Ground-state energy of soft matter in 7 dimensions with the dome-shaped repulsion max(0, 1 − (r/2.3)²)²

Identical classical particles lie in 7 dimensions at mean density 1, with the pair energy v(r) = max(0, 1 − (r/2.3)²)². They may coincide. Bound e₀, the infimum of the energy per particle e over all periodic configurations, with any cell and any number of particles in it.

Bounds are rounded outwards (lower ones down, upper ones up). Unless stated otherwise, gaps come from the printed bounds, and shares of the gap are rounded so that they add up.

Poisson summation gives, for any smooth and rapidly falling radial h,
e = [ĥ(0) − h(0)]/2 + ½ Σ n (v − h)(r) + ½ Σ m ĥ(k),
where n is the mean number of partners at distance r, m ≥ 0 is the Bragg intensity at |k| > 0 (1 for each reciprocal vector of a lattice), and transforms use exp(−2πik·x). The first term is Cohn and Kumar's bound if h ≤ v and ĥ ≥ 0. Numerically v̂(0) = 130.0, and v̂ dips to −0.89 at k = 0.73, so h = v isn't allowed. The E₇* crystal has its first Bragg shell at 1.346, and putting that at the dip would take (1.346/0.73)⁷ = 72 particles per site.

The best trial crystal from a wider scan, and four of its rivals, with each pair on a site costing v(0) = 1. Both v and e use the unrounded r, and e covers all shells, with the tail bounded.
crystal | per site | first three r (n) on other sites | v(r) | e, at most
E₇ | 40 | 2.28 (5040), 3.224 (30240), 3.949 (82880) | 0.000309, 0, 0 | 20.28
E₇ | 41 | 2.288 (5166), 3.235 (30996), 3.963 (84952) | 0.000113, 0, 0 | 20.30
E₇ | 39 | 2.271 (4914), 3.212 (29484), 3.934 (80808) | 0.000608, 0, 0 | 20.50
E₇ | 42 | 2.296 (5292), 3.247 (31752), 3.976 (87024) | 1.43×10⁻⁵, 0, 0 | 20.54
E₇ | 38 | 2.263 (4788), 3.2 (28728), 3.92 (78736) | 0.00102, 0, 0 | 20.94
Thick alternating slabs of two crystals do better: E₇ with 41 per site (volume 0.99 per particle, e ≤ 20.47) and E₇ with 40 per site (volume 1.01 per particle, e ≤ 20.05). The lever rule gives them 1/2 and 1/2 of the particles, so e₀ ≤ 20.26.

A certificate of degree 3. With x = 0.4πr² and y = πk²/0.4, the transform takes x, x², x³ times e⁻ˣ to 3.5 − y, 15.75 − 9y + y², 86.625 − 74.25y + 16.5y² − y³ times 0.4^(−7/2) e⁻ʸ. So
h = (0.99 + 0.0144x + 0.168x² − 0.0292x³) e⁻ˣ has
ĥ = 0.4^(−7/2) (1.15695 + 0.6417y − 0.3138y² + 0.0292y³) e⁻ʸ.
Interval arithmetic proves h ≤ v and ĥ ≥ 0. It's nearly tight at r = 0 (v = 1.000, h = 0.9900), r = 2.29 (v = 7.529×10⁻⁵, h = 3.318×10⁻⁵) and k = 0.87 (ĥ = 0.0011). With ĥ(0) = 28.583 it gives e₀ ≥ 13.7.

Higher degrees, verified in the same way, with the best of five widths. Gaps are relative to the upper bound. The shells (uncertified) are the first with a weight over 0.001 in the relaxed optimum, the cheapest n, m ≥ 0 that obey Poisson's formula to that degree. No configuration need have them.
degree | x/πr² | r (n) | k (m) | lower bound | gap | seconds (for that width)
3 | 0.4 | 0 (28), 2.292 (6090) | 0.874 (209) | 14.16 | 30% | 0.03
7 | 0.4 | 0 (33.9), 2.288 (5527), 3.443 (6.98×10⁴) | 0.829 (157), 1.237 (1706) | 17.22 | 15% | 0.03
15 | 0.5 | 0 (35.6), 2.286 (5331), 3.309 (39845) | 0.817 (146), 1.182 (1074) | 18.20 | 10% | 0.06
27 | 0.5 | 0 (35.7), 2.286 (5318), 3.297 (3.79×10⁴) | 0.816 (145), 1.178 (1033) | 18.25 | 9.9% | 0.1
Degree 41 gave no better verified bound. So 18.25 ≤ e₀ ≤ 20.26.

The gap, from unrounded values, shell by shell in the best trial state (within a slab, m is multiplied by its density):
crystal, per site | shell | n or m | share of gap
E₇, 41 | r = 0 | 40 | 0.1%
E₇, 41 | r = 2.284 | 5166 | under 0.1%
E₇, 41 | k = 0.758 | 56.6 | 28.1%
E₇, 41 | k = 0.875 | 127 | 17.0%
E₇, 40 | r = 0 | 39 | 0.1%
E₇, 40 | r = 2.283 | 5040 | 0.3%
E₇, 40 | k = 0.759 | 55.4 | 26.9%
E₇, 40 | k = 0.876 | 125 | 16.9%
The density difference between the slabs, which is intensity near k = 0, supplies 0.1%. Farther shells supply 10.5%.

The last h also proves e₀ ≥ 18.75ρ − 0.5 at every density ρ. If no two particles are closer than r₀, h ≤ v is only needed beyond it, and degree 41 gives e ≥ 18.70 for r₀ = 0.2, e ≥ 19.34 for r₀ = 0.3 and e ≥ 26.89 for r₀ = 0.5. So no configuration that keeps all particles 0.5 apart can reach e₀.